A moment hierarchy for spins 3/2 on a 10-site fragment of the triangular lattice

All 10 sites have spin s = 3/2. H = Σ J Sᵢ·Sⱼ over 12 bonds:
J = 1 on 1–2, 1–3, 2–3, 3–4, 4–5, 4–8, 5–6, 5–9, 6–9, 7–8, 7–10, 8–10
It has 1,048,576 states and 48 site symmetries. Enclose its ground-state energy E₀.

Bounds are rounded outwards (lower ones down, upper ones up). Gaps and percentages come from the printed bounds.

Luttinger–Tisza. As a matrix, J + diag(μ) ⪰ 0 for μ = 1 on {1,2,6,7,9,10}, 2 on {3,5,8} and 3 on {4}. Then H + ½Σ μSᵢ² is a sum of squares, and E₀ ≥ −½Σ μ s(s+1) = −½(6×1×3.75 + 3×2×3.75 + 3×3.75) ≥ −28.125. With s² instead, unentangled states have ⟨H⟩ ≥ −16.875.

Or split H into solvable pieces and their symmetry images, and add up the minima. S(A) sums the spins on the sites A:
  S₄·S(3,5,8) ≥ −(3/2)×(9/2 + 1) = −8.25
  0.5 S(1,2,3)² ≥ 0.5×(1/2)×(3/2) = 0.375; likewise S(5,6,9)² and S(7,8,10)²
Subtract the squares' s(s+1) terms, 4.5×3.75 = 16.875. So E₀ ≥ −8.25 + 3×0.375 − 16.875 = −24. Luttinger–Tisza's optimum would make S₄·S(3,5,8) ≈ −11.2, below its minimum.

From above, couple spins of sizes a and b to c (a ⊗ b → c), step by step. In a coupled state Sᵢ acts as gᵢS(A) (projection theorem), with g = 1 at first. Joining A to B adds the energy K times the product S(A)·S(B), where K = Σ J gᵢgⱼ over the bonds between them:
  Align S(3,5,8) to 9/2: g = 1/3.
  S₆ with S₉, 3/2 ⊗ 3/2 → 1: product (2 − 3.75 − 3.75)/2 = −2.75, K = 1, energy −2.75; g scales by 1/2 and 1/2.
  S₁ with S₂, 3/2 ⊗ 3/2 → 1: product (2 − 3.75 − 3.75)/2 = −2.75, K = 1, energy −2.75; g scales by 1/2 and 1/2.
  S₇ with S₁₀, 3/2 ⊗ 3/2 → 1: product (2 − 3.75 − 3.75)/2 = −2.75, K = 1, energy −2.75; g scales by 1/2 and 1/2.
  S₄ with S(6,9), 3/2 ⊗ 1 → 5/2: product (8.75 − 3.75 − 2)/2 = 1.5, K = 0, energy 0; g scales by (3.75 + 1.5)/8.75 = 3/5 and 2/5.
  S(1,2) with S(4,6,9), 1 ⊗ 5/2 → 7/2: product (15.75 − 2 − 8.75)/2 = 2.5, K = 0, energy 0; g scales by (2 + 2.5)/15.75 = 2/7 and 5/7.
  S(1,2,4,6,9) with S(3,5,8), 7/2 ⊗ 9/2 → 1: product (2 − 15.75 − 24.75)/2 = −19.25, K = 4×1×(1/7)×(1/3) + 3×1×(1/3)×(3/7) = 13/21, energy −143/12; g scales by (15.75 − 19.25)/2 = −7/4 and 11/4.
  S(1…6,8,9) with S(7,10), 1 ⊗ 1 → 0: product (0 − 2 − 2)/2 = −2, K = 2×1×(1/2)×(11/12) = 11/12, energy −11/6.
So E₀ ≤ −3×2.75 − 143/12 − 11/6 = −22, with S = 0.

Matrix-product states of spin 0 keeping 10 and 11 multiplets (0.6 s) certify E₀ ≤ −23.069 and −23.069. From below, minimize ⟨H⟩ over moments that obey ⟨O†O⟩ ≥ 0 for O in a growing span of operators, and two commutator conditions that any ground state meets. Quadratics are Sᵢ·Sⱼ, Sᵢ×Sⱼ and the symmetric traceless tensors SᵢᵃSⱼᵇ (also with i = j). Gaps are relative to the best trial energy, −23.069:
  the identity and the 10 spins, which is Luttinger–Tisza with the best μ (7 moments, <0.1 s): E₀ ≥ −28.125, gap 22%
  + quadratics on the 12 bonds (41 moments, <0.1 s): E₀ ≥ −23.429, gap 1.6%
  + quadratics on 21 pairs within distance 2 (64 moments, <0.1 s): E₀ ≥ −23.263, gap 0.84%
  + quadratics on all 45 pairs (86 moments, 0.1 s): E₀ ≥ −23.242, gap 0.75%
  + ⟨[H, Sᵢ·Sⱼ×Sₖ]⟩ = 0 (86 moments, <0.1 s): E₀ ≥ −23.230, gap 0.70%
  + ⟨[O†, [H, O]]⟩ ≥ 0 (86 moments, 0.3 s): E₀ ≥ −23.199, gap 0.56%
  + Sᵢ(Sⱼ·Sₖ) and Sᵢ·Sⱼ×Sₖ on connected sites (189 moments, 0.3 s): E₀ ≥ −23.101, gap 0.14%
So −2.3101 ≤ E₀/10 ≤ −2.3069. Entanglement gains at least −16.875 + 23.069 = 6.194, and the enclosure's width, 0.032, is 0.52% of that.

The quadratics gain 4.883 in reaching −23.242. That bound falls to −23.520 (6% of the gain lost) without Sᵢ·Sⱼ, falls to −26.232 (61% of the gain lost) without Sᵢ×Sⱼ and barely changes without the tensors.

Uncertified mean ⟨Sᵢ·Sⱼ⟩ in the last relaxation (trial state in brackets):
  distance 1: −2.58 (−2.75) on 3 pairs like 1–2, −1.27 (−1.17) on 6 pairs like 1–3, −2.58 (−2.59) on 3 pairs like 3–4
  distance 2: 0.75 (0.67) on 6 pairs like 1–4, 1.77 (1.80) on 3 pairs like 3–5
  distance 3: −0.66 (−0.60) on 12 pairs like 1–5
  distance 4: 0.22 (0.18) on 12 pairs like 1–6
The pieces' gap of 4.0% arises as the trial state's unrounded correlations give S₄·S(3,5,8) ≈ −7.78 against −8.25 and 0.5 S(1,2,3)² ≈ 0.53 against 0.375.

With ⟨H⟩ at most the trial energy, quadratics and commutators certify that in any ground state ⟨Sᵢ·Sⱼ⟩, averaged over the 6 pairs like 1–3, is in [−1.54, −1.13], out of [−3.75, 2.25]. Likewise S(S+1) ≤ 3, so the total spin is at most 1.